Jaynes–Cummings–Hubbard model on the tetragonal lattice at filling 2

Each site of the infinite tetragonal lattice (square layers directly above one another) holds any number of photons a, and one two-level atom with lowering operator σ, so that n = a†a + σ†σ counts excitations. A site has 4 in-plane bonds and 2 interlayer bonds.
H = −Σ_in-plane K_ij − ½ Σ_interlayer K_ij + Σ u_i, with K_ij = a_i†a_j + h.c. and u = −100(a†σ + σ†a).
Bound e, the lowest energy per site at mean density ⟨n⟩ = 2.

Bounds and percentage ranges are rounded outwards (lower ends down, upper ends up). Gaps and other percentages come from the printed numbers.

Anderson's bound writes H as a sum of overlapping cluster Hamiltonians h, each at least its lowest level. A chemical potential handles the density: replacing u by v = u + 40n shifts e by 80. Each h conserves N = Σ n, so small N can be diagonalized (levels at or near the minimum are rounded down, to certified floors). For the tail of large N, h is bounded by a sum of one-site floors, since ±K_ij ≤ n_i + n_j, and a tangent to the lower polariton, −100√n, gives u ≥ −103 − (2500/103)n.
An in-plane bond has h = −K₁₂ + 0.2(v₁ + v₂). For N = 0…7 the lowest levels are 0, −12.506, −24.124, −25.827, −26.4963, −26.236, −25.329, −23.928. For whole n the floor is (221/103)n − 20.6 ≥ 2n − 20.6 on each end, so h ≥ 2N − 41.2, which is at least −25.2 from N = 8 on.
An interlayer bond has 1/2 times the h of an in-plane bond.
So e ≥ −80 + 2 × (−26.4963) − 13.2482 ≥ −146.241.

Trial states bound e from above. The best Gutzwiller product of one-site states that was found has probabilities P(0), P(1), … ≈ 0.001, 0.238, 0.548, 0.189, 0.023, 0.001, <0.001, … with |⟨a⟩| = 1.09 and |⟨σ⟩| = 0.39. From its unrounded amplitudes, on-site energy −138.928 and hopping −5.9267 give e ≤ −144.854. Products of clusters of 2 sites, holding 1/4 of the in-plane bonds, give −144.875. Those of 3 sites, holding 1/3 of the in-plane bonds, give −144.882.

In the table, a cluster's bonds first have equal weights within a class, each with its share of its ends. Then each u, n and bond gets its own weight. The chemical potential is optimized for every entry. Sectors up to the listed N are certified one by one, on symmetric states, which hold the lowest level by Perron–Frobenius. Gaps from the reweighted bounds to −144.882 are relative to T = 5.93, the size of the hopping energy in the cluster product.
clusters | sites | N ≤ | states in the largest sector | e ≥ (equal) | e ≥ (reweighted) | gap | seconds
bonds | 2, 2 | 18 | 37 | −146.241 | −146.241 | 23% | 0.2
pairs of adjacent bonds of one class | 3, 3 | 19 | 742 | −145.750 | −145.722 | 14% | 2
4-rings | 4, 4 | 16 | 2776 | −145.530 | −145.527 | 11% | 2

For the 4-rings, leaving the weights of n, of u or of the bonds unoptimized gives −145.528, −145.529 or −145.530. With all weights free, also making equivalent sites agree on every P(n) up to n = 5 adds nothing visible. Thus −145.527 ≤ e ≤ −144.882, and the Gutzwiller bound is too high by 0.47% to 12% of T.

With the hopping scaled by s, using reweighted 4-rings:
s | e ≥ | Gutzwiller e ≤
1/4 | −141.731 | −141.421
1/2 | −142.680 | −142.155
3/4 | −144.022 | −143.421
5/4 | −147.111 | −146.370
3/2 | −148.742 | −147.936
2 | −152.096 | −151.171
As e is concave in s, the true hopping energy at s = 1 is at least (−152.096 + 144.882)/1 = −7.214 and at most (−144.882 + 142.68)/0.5 = −4.404.